Certified bond orders and spin densities of an acyclic C₁₂H₁₄ non-Kekulé diradical in the Hubbard model

The molecule is C₁₂H₁₄, with the SMILES [CH2]C(=C)C=CC=C([CH2])C=CC=C. Its 12 carbons, numbered in that order, have one π orbital each, and the 11 bonds are 1–2–3, 4–5–6–7–8, 9–10–11–12, 2–4 and 7–9. The Hamiltonian is H = −t Σ hᵢⱼ + U Σ nᵢ↑nᵢ↓, where hᵢⱼ = Σσ (c†ᵢσ cⱼσ + h.c.) hops along a bond. Here t = 1 and U = 6, so energies are in units of t.

Consider the lowest state of this finite lattice model with 12 π electrons and total spin S = Sᶻ = 1, or the equal mixture if there are several. We bound its expectation values of 12 local operators X, such as h₁₁,₁₂, Sᶻ₁, n₁↑n₁↓ and S₁₁·S₁₂. A bond's order is ⟨hᵢⱼ⟩/2.

Bounds are rounded outwards (lower ones down, upper ones up, after a tiny safety margin that can shift even round values). Ratios and percentages come from the printed numbers.

The Hückel levels are ±2.056, ±1.833, ±1.478, ±1, ±0.475 and 0 (twice), so 12 free electrons leave an open shell, with two in the two orbitals at 0. A Lanczos vector of spin 1 over 627,264 determinants shows that the lowest triplet has ⟨H⟩ ≤ −4.5857, against −3.5548 for the best determinant found, a correlation energy of 1.0309. So that triplet's ⟨X⟩ lies between the least and greatest values over all moments that obey its ceiling on ⟨H⟩, make ⟨A†B⟩ a positive semidefinite matrix, and have ⟨A†Z⟩ = 0 for Z = Σnᵢ − 12 and the total Sᶻ − 1 and S⁺. They are also invariant under particle–hole conjugation and the symmetry (1↔3). A and B run over 1, cᵢσ, nᵢ, nᵢ↑nᵢ↓, cᵢ↑cᵢ↓ and the spins Sᵢ and the families below, together with adjoints, spin-rotated images and i ↔ j.

level | added | moments | ⟨H⟩ ≥ | room under the ceiling | room/correlation energy | seconds for all X
1 | nᵢ↓cᵢ↑ on the 12 atoms | 636 | −5.5449 | 0.9592 | 93% | 6.1
2 | Sᶻᵢcⱼ↑ + S⁻ᵢcⱼ↓ on the 11 bonds | 1194 | −4.9655 | 0.3798 | 37% | 23
3 | Sᵢ×Sⱼ on the 11 bonds | 1377 | −4.8600 | 0.2743 | 27% | 32
4 | stationarity conditions, ⟨[H, A†B]⟩ = 0, true of any eigenstate, for A and B of the form cᵢ↑ or nᵢ↓cᵢ↑ | 1534 | −4.8572 | 0.2715 | 26% | 77

Each end of each interval on ⟨X⟩ has its own verified certificate.

X | free electrons | level 1 | level 2 | level 3 | level 4 | symmetry-averaged trial state
h₁₂ | 1.250 | [−0.10, 1.38] | [0.19, 1.19] | [0.296, 1.131] | [0.376, 1.040] | 0.767
h₂₄ | 0.898 | [−0.44, 1.75] | [−0.05, 1.46] | [0.060, 1.360] | [0.104, 1.293] | 0.609
h₄₅ | 1.372 | [−0.42, 1.82] | [0.01, 1.56] | [0.140, 1.479] | [0.175, 1.428] | 0.799
h₇₉ | 0.857 | [−0.43, 1.76] | [−0.04, 1.42] | [0.065, 1.337] | [0.099, 1.234] | 0.551
h₁₁,₁₂ | 1.753 | [−0.43, 1.88] | [0.08, 1.65] | [0.217, 1.579] | [0.284, 1.318] | 1.019
h₁₁,₁₂ − h₇₉ | 0.896 | [−1.63, 1.78] | [−0.92, 1.31] | [−0.765, 1.203] | [−0.654, 1.098] | 0.468
Sᶻ₁ | 0.286 | [−0.31, 0.51] | [−0.28, 0.50] | [−0.188, 0.486] | [−0.183, 0.480] | 0.370
Sᶻ₂ | 0.000 | [−0.31, 0.50] | [−0.31, 0.38] | [−0.292, 0.302] | [−0.286, 0.274] | −0.184
n₁↑n₁↓ | 0.168 | [−0.001, 0.136] | [0.002, 0.088] | [0.005, 0.079] | [0.013, 0.070] | 0.031
n₂↑n₂↓ | 0.250 | [0.00, 0.30] | [0.017, 0.171] | [0.024, 0.155] | [0.041, 0.147] | 0.075
S₇·S₉ | −0.069 | [−0.75, 0.75] | [−0.65, 0.21] | [−0.601, 0.167] | [−0.593, 0.166] | −0.192
S₁₁·S₁₂ | −0.288 | [−0.75, 0.75] | [−0.74, 0.15] | [−0.723, 0.022] | [−0.679, 0.019] | −0.593

Level 1 proves that the interaction lowers ⟨n₁↑n₁↓⟩. No level proves that bond 11–12 has a higher order than 7–9, that the interaction lowers ⟨S₁₁·S₁₂⟩ or that the spin density on atom 2 is negative, as in the trial state. Subtracting level 4's intervals of h₁₁,₁₂ and h₇₉ would give [−0.950, 1.219], 1.24 times as wide as bounding the difference itself. Stationarity narrows the intervals by 1% for S₇·S₉ up to 24% for h₁₁,₁₂.

A worse trial state raises the ceiling. At level 3 the interval for h₇₉ then grows like this:

ceiling raised by | room | interval | width/√room
0 | 0.2743 | [0.065, 1.337] | 2.4
0.3 | 0.5743 | [−0.207, 1.574] | 2.4
0.8 | 1.0743 | [−0.528, 1.797] | 2.2
4 | 4.2743 | [−1.713, 2.001] | 1.8

From the first row to the third, the width goes as the room to the power 0.44, near the ½ expected if the least energy at fixed ⟨X⟩ is quadratic in ⟨X⟩.